Ranking 4 shapes of H₆⁵⁺

Shape I: Sites 1–6 are fixed at (0,1,0), (0,1,2), (1,0,1), (2,1,0), (2,3,0) and (3,2,1), in units of 2.2/√3.
Shape II: Sites 1–6 are fixed at (0,1,0), (1,0,1), (1,2,1), (2,1,0), (2,1,2) and (3,2,1), in units of 2.2/√3.
Shape III: Sites 1–6 are fixed at (0,1,1), (1,0,0), (2,1,1), (3,0,0), (3,0,2) and (3,2,2), in units of 2.2/√3.
Shape IV: Sites 1–6 are fixed at (0,1,0), (1,0,1), (1,2,1), (2,1,0), (3,2,1) and (4,1,0), in units of 2.2/√3.
Each site holds a proton. An electron in ℝ³ has H = −½Δ − Σ Zᵢ/rᵢ in atomic units, Zᵢ being the 6 charges and rᵢ its distances to them. How do I, II, III and IV rank by the ground energy E, and by E + U with the nuclear repulsion U?

Bounds are rounded outwards (lower ones down, upper ones up). Differences and the percentage come from the printed bounds.

First, each one's point group, its repulsion, and the upper bound from an atomic orbital exp(−Zᵢrᵢ) on the best site:
I (C₁): U = 5/2.2 + 3/√(19.36/3) + 3/√(38.72/3) + 3/√(53.24/3) + 1/4.4 is in [5.22813, 5.22814]. Site 4 feels the potential 2/2.2 + 2/2.54 + 1/3.59 ≈ 1.98, and gives E ≤ −2.42.
II (C₂): U = 8/2.2 + 4/√(19.36/3) + 2/√(38.72/3) + 1/√(53.24/3) is in [6.00503, 6.00504]. Site 3 feels the potential 3/2.2 + 2/2.54 ≈ 2.15, and gives E ≤ −2.58.
III (C₁): U = 5/2.2 + 4/√(19.36/3) + 2/√(38.72/3) + 3/√(53.24/3) + 1/4.4 is in [5.34342, 5.34343]. Site 3 feels the potential 4/2.2 + 1/2.54 ≈ 2.21, and gives E ≤ −2.63.
IV (C₁): U = 6/2.2 + 4/√(19.36/3) + 1/√(38.72/3) + 3/√(53.24/3) + 1/√(77.44/3) is in [5.48917, 5.48918]. Site 4 feels the potential 3/2.2 + 2/2.54 ≈ 2.15, and gives E ≤ −2.58.

By Lieb's monotonicity theorem, E can't fall if none of the 15 distances shrinks.
E(II) ≤ E(IV): sending II's sites 1–6 to IV's 1, 2, 3, 4, 6, 5 stretches R₁₅ from 3.59 to 5.08, R₂₅ from 2.2 to 4.21 and R₃₅ from 2.2 to 4.21.

Write E = −k²/2. Relative to −½Δ + k²/2, each k/rᵢ has the eigenvalue 1/n on the nth shell of Sturmians (hydrogen orbitals with exponent k) about its site. Raising these to 1/(N+1) past shell N can only strengthen the attraction, and dropping them only weaken it, so finite matrices enclose E (Birman–Schwinger). The table has these enclosures, and how many of the 6 pairs they order.
N | I | II | III | IV | by E | by E+U | time
2 | [−3.66, −1.59] | [−3.72, −1.88] | [−3.67, −1.65] | [−3.69, −1.71] | 0 | 0 | 0.2 s
4 | [−2.74, −2.41] | [−3.04, −2.84] | [−2.83, −2.53] | [−2.87, −2.56] | 2 | 3 | 0.2 s
6 | [−2.672, −2.618] | [−3.000, −2.968] | [−2.776, −2.735] | [−2.809, −2.759] | 5 | 5 | 0.8 s
8 | [−2.661, −2.640] | [−2.993, −2.979] | [−2.768, −2.749] | [−2.800, −2.782] | 6 | 5 | 4.3 s

N = 8 leaves open I/III in E + U. The ground state is invariant under its point group, and the same shells give a floor ρ under the second invariant level. So an invariant Gaussian trial function with variance σ² has Temple's E ≥ ⟨H⟩ − σ²/(ρ − ⟨H⟩).
I: 678 functions (42 s) give E ≤ ⟨H⟩ ≤ −2.653115 and σ² ≤ 3.39×10⁻⁵; with ρ = −2.35, E(I) ≥ −2.653115 − 3.39×10⁻⁵/0.303115 ≥ −2.65323.
III: 678 functions (46 s) give E ≤ ⟨H⟩ ≤ −2.760685 and σ² ≤ 4.84×10⁻⁵; with ρ = −2.31, E(III) ≥ −2.760685 − 4.84×10⁻⁵/0.450685 ≥ −2.76080.

With the best bounds above, the differences in E are IV − II in [0.179, 0.211], III − IV in [0.021, 0.040] and I − III in [0.10745, 0.10769]. So II < IV < III < I. The widest enclosure is 5.5% of the least difference between II and I, 0.32577. The single orbitals wrongly put III below II and III below IV. The differences in E + U are III − I in [0.00759, 0.00785], IV − III in [0.106, 0.125] and II − IV in [0.304, 0.337]. So I < III < IV < II.